How much frustration a ferromagnet on a six-coordinated trigonal net survives, J = (−0.25, −1, J₃)

Spins 1/2 sit on an infinite six-coordinated trigonal net. Its 3D cell has three sites (A1 to A3), and A2(−1,−1,0) is A2 shifted by (−1,−1,0) cells. Each cell's nine bonds form three symmetry classes:
class 1, J₁ = −0.25: A1–A2(−1,−1,0), A1–A3(−1,0,0), A2–A3(0,1,1) (making chains)
class 2, J₂ = −1: A1–A2, A1–A3(0,0,1), A2–A3 (making chains)
class 3, J₃ > 0: A1–A2(0,0,1), A1–A3, A2–A3(0,0,1) (making chains)
H = Σ J Sᵢ·Sⱼ counts each bond once, with ħ = 1. Bound J₃*, the largest J₃ at which the fully polarized state is a ground state.

Bounds are rounded outwards (lower ones down, upper ones up). Gaps come from the printed bounds.

Let p₁, p₂, p₃ average the singlet projector Π = 1/4 − S·S by class. A cell's energy exceeds the polarized state's by 0.75 p₁ + 3p₂ − 3J₃p₃. Three spins obey aΠ₁₂ + bΠ₂₃ ≥ Π₁₃/(1/a + 1/b) for a, b > 0, like conductances in series. The path A1–A3(0,0,1)–A2(0,0,1) spans a class-3 bond. Sharing each ferromagnetic coupling among that path's symmetry copies gives 1/2 to each of its two class-2 bonds. So J₃* ≥ 1/(2 × 2) = 1/4.

To test magnons of long wavelength, tilt the spins by small angles proportional to u = 0, −1, −2 on A1, A2, A3, growing by −1, −1 and 3 per cell along the axes. A bond's Π is then proportional to (Δu)², and by class Σ(Δu)² is 3 × 1² = 3, 3 × 1² = 3 and 3 × 2² = 12. So J₃* ≤ (0.25 × 3 + 3)/12 = 5/16 = 0.3125.

A search for compact bound states of two, three or four magnons found none that beats one magnon.

Spread the coefficients of 0.75 p₁ + 3p₂ − 3J₃p₃ over a cluster to make an operator W, perhaps with added terms whose weights cancel over equivalent places. If W ≥ 0, then summing its symmetry copies shows that no state lies below the polarized one, so J₃* ≥ J₃. Here are two of 36 clusters tried with tuned weights, each the best trade-off of bound and simplicity in its size range:
I, a pentagon with two of its 17 neighbours: A1, A3, A1(1,0,0), A2(0,−1,0), A3(0,0,1), A2, A2(0,0,1)
II, a pentagon with four of its 17 neighbours: A1, A3, A1(1,0,0), A2(0,−1,0), A3(0,0,1), A2, A2(0,0,1), A1(0,0,−1), A1(0,0,1)
The table has the best J₃ at which a search by Newton's method certified each, to 0.001, with the number of free weights in brackets.
cluster | sites | equal weights | tuned weights | added pair terms | added four-site terms | gap relative to 0.313 | seconds
I | 7 | 0.273 | 0.298 (7) | 0.306 (11) | 0.308 (35) | 1.6% | 0.5
II | 9 | 0.263 | 0.302 (11) | 0.312 (22) | not run | 0.32% | 0.9

At J₃ = 0.3, number the sites of II from 1 to 9 and share out these weights evenly:
Π, class 1, total 0.75: 0.26 over 2–3; 0.24 over 3–4; 0.25 over 4–5
Π, class 2, total 3: 0.75 over 1–5; 0.91 over 1–6; 0.72 over 2–6; 0.24 over 2–8; 0.32 over 5–7; 0.06 over 7–9
Π, class 3, total −0.9: −0.28 over 1–2; −0.15 over 1–7; −0.3 over 5–6; −0.03 over 5–9; −0.14 over 6–8
Interval Cholesky factorization proves W ≥ 0.0011 outside the polarized multiplet, where it vanishes, so J₃* ≥ 0.3. The table's 0.302 comes from a separate certificate at that J₃, with the weights tuned to seven decimals.

The best lower bound is the table's entry for II with added pair terms, whose certificate isn't printed. So 0.312 ≤ J₃* ≤ 0.313. The two sides are only 0.001 apart.